Bounds from closed walks for the mass-imbalanced Hubbard model on the stacked square-octagon lattice at n = 1

Spin-½ electrons move on an infinite three-dimensional lattice with sites A, B, C and D in each cell. Each cell's bonds, with the far end's cell offset in brackets, are of three types:
  α (in squares): A–B, A–D, B–C, C–D, with t↑ = 1, t↓ = 0.8
  β (between squares): A–C(1,0,0), B–D(0,1,0), with t↑ = 1, t↓ = 0.8
  γ (between layers): A–A(0,0,1), B–B(0,0,1), C–C(0,0,1), D–D(0,0,1), with t↑ = 0.25, t↓ = 0.2
Each site has five bonds.

  H = Σ_bonds [−t↑ T↑_ij − t↓ T↓_ij] + Σ_sites U d_i,

with T↑_ij = c†_i↑ c_j↑ + h.c., T↓_ij = c†_i↓ c_j↓ + h.c., n_i = n_i↑ + n_i↓ and d_i = n_i↑ n_i↓. Here U = 8. There is n = 1 electron per site, with any magnetization, and e is the ground-state energy per site. What do closed walks prove about e and ⟨d⟩?

Bounds are rounded outwards (lower ones down, upper ones up). Gaps come from the printed bounds, as does the percentage after “at least”, which is rounded down.

The Langer–Mattis bound. The lattice is bipartite, so averaging over particle–hole conjugation makes every ⟨n_iσ⟩ = ½. Then b_iσ = (2n_i,−σ − 1)c_iσ has {b, b†} = 1 and ⟨{c, b†}⟩ = 0, so c and b obey Pauli's principle as two orbitals would. Since d = (c†b + b†c)/4 + n_σ/2, H is quadratic in them apart from U/4 per site, and a level ε of the spin-up hopping matrix gives the block [[ε, 10/9], [10/9, 0]] for spin up and 0.8 times that for spin down, with U shared in the ratio of the hoppings. Filling the negative levels gives
  e ≥ 2 − avg √(0.81ε² + 4),
where avg is the mean over that matrix's spectrum. The Fermi sea of the mean hopping in a staggered magnetic field ±Δ has ⟨d_i⟩ = ¼ − m_i², m_i being its staggered shift of ⟨n_i↑⟩. With |U|m² ≥ 2Δm − Δ²/|U|,
  e ≤ 2 + Δ²/8 − avg √(0.81ε² + Δ²).

Let w count the walks of j steps to each site, weighted by the product of their t. Then Σw², averaged over the start, is M_2j = avg ε^2j.
  From A (and likewise B, C and D), by j:
    1: 1 on B, D, C(1,0,0); 0.25 on A(0,0,−1), A(0,0,1). Σw² = 3.125.
    2: 3.125 on A; 2 on C; 1 on B(0,−1,0), D(0,1,0), B(1,0,0), D(1,0,0); 0.5 on B(0,0,−1), D(0,0,−1), B(0,0,1), D(0,0,1), C(1,0,−1), C(1,0,1); 0.0625 on A(0,0,−2), A(0,0,2). Σw² = 2467/128.
Carried on to j = 6, this gives M_2 = 3.125, M_4 = 2467/128, M_6 ≈ 143.93, M_8 ≈ 1189.8, M_10 ≈ 10535 and M_12 ≈ 98137. Numbers marked ≈ are rounded from exact fractions, which the later steps use.

In x = ε², the square root has negative even derivatives and positive odd ones. So Gauss's quadrature overestimates its mean, and Radau's, with an extra node at x = 0, underestimates it.
  One Gauss node, at M_2: e ≥ 2 − √(0.81 × 3.125 + 4) ≥ −0.5557.
  One Radau node, at M_4/M_2 = 6.1675 with weight M_2²/M_4 = 1250/2467, and Δ = 3.7: 2 + 1.71125 − (1217/2467) × 3.7 − (1250/2467)√(0.81 × 6.1675 + 13.69) gives e ≤ −0.3042.
More nodes are zeros of the orthogonal polynomials P_(j+1) = εP_j − a_j P_(j−1), with a_j = 3.125, 3.0425, ≈2.6363, ≈3.2479, ≈3.2535, ≈2.8423. An equation with ≈ has rounded coefficients, and the nodes solve the exact one. Each sum is of weight × square root, and its bound is certified from unrounded values.
  Gauss, to M_6: x² − 8.8038x + 8.2385 ≈ 0 at 1.06450 and 7.73932; 0.69130 × 2.20505 + 0.30870 × 3.20450 ≈ 2.51358, so e ≥ −0.5136.
  Radau, to M_8, Δ = 3.7: x² − 12.052x + 28.27 ≈ 0 at 3.19021 and 8.86156; 0.34955 × 3.70000 + 0.46532 × 4.03411 + 0.18513 × 4.56814 ≈ 4.01619, so e ≤ −0.3049.
  Gauss, to M_10: x³ − 15.305x² + 56.914x − 26.804 ≈ 0 at 0.54915, 5.00623 and 9.74990; 0.53576 × 2.10827 + 0.35742 × 2.83814 + 0.10682 × 3.44926 ≈ 2.51238, so e ≥ −0.5124.
  Radau, to M_12, Δ = 3.7: x³ − 18.148x² + 91.168x − 107.16 ≈ 0 at 1.69225, 6.13653 and 10.31876; 0.26211 × 3.70000 + 0.38016 × 3.88081 + 0.28924 × 4.31979 + 0.06849 × 4.69555 ≈ 4.01619, so e ≤ −0.3049.
Walks of 16, 24 or 32 steps give −0.5124 ≤ e ≤ −0.3049, in 0.1 s. By Radau's rule the lower formula is at most −0.5123.

Anderson's bound instead spreads one cell of H − μN over equivalent terms of an operator h on the sites A000 B000 C000 D000 A001 C100, numbered from 1, and takes its lowest level over all particle numbers. Sites are named by position, so B100 is site B of cell (1,0,0). The best weights, at μ = 4, round to
  h = −2.8(T↓_12 + T↓_14)/2 − 0.4(T↓_23 + T↓_34)/2 − 1.6 T↓_16 − 0.8 T↓_15 − 3.53(T↑_12 + T↑_14)/2 − 0.47(T↑_23 + T↑_34)/2 − 2 T↑_16 − T↑_15 + 25 d_1 + 4.16(d_2 + d_4)/2 + 0.55 d_3 − 0.09 d_5 + 2.38 d_6 − 12.5 n_1 − 2.08(n_2 + n_4)/2 − 0.28 n_3 + 0.05 n_5 − 1.19 n_6.
With 0, 1, 2, … electrons the lowest levels are about 0.00, −13.41, −15.95, −16.93, −17.76, −18.089, −18.084, −18.080, −17.76, −16.93, −15.95, −13.41, 0.00. The proved minimum gives e ≥ [−18.0890 + 4 × 4]/4 ≥ −0.5223. A separate certificate, not shown, has less rounded coefficients, and its own minimum over all particle numbers gives −0.5210.
Below, U varies, and the best bounds' gap is relative to |upper bound|.
U | Langer–Mattis | cluster | upper bound | gap
2 | −0.9835 | −1.1845 | −0.8600 | 14%
4 | −0.7646 | −0.8821 | −0.5544 | 38%
8 | −0.5124 | −0.5210 | −0.3049 | 68%
16 | −0.2955 | −0.2519 | −0.1565 | 61%
32 | −0.1553 | −0.1175 | −0.0788 | 49%
The cluster is better at U = 16 and 32. At large U the two formulas tend to −5.0625/|U| and −2.53125/|U|.

At U = 8, a matrix-product state of bond dimension 120 on independent rods improves the upper bound to −0.3276, so at least 10% of the gap between the two 32-step bounds lies on the upper side. Thus −0.5124 ≤ e ≤ −0.3276. The lower bound comes from walks of 32 steps, by a separate certificate that is not shown. Since e is concave in U with slope ⟨d⟩, the chord to U = 16 gives ⟨d⟩ ≥ (−0.2519 + 0.3276)/8 ≥ 0.009, and that to U = 4 gives ⟨d⟩ ≤ (−0.3276 + 0.7646)/4 ≤ 0.110. Uncertified, the lower formula's slope is 0.044, and the best trial state has 0.035.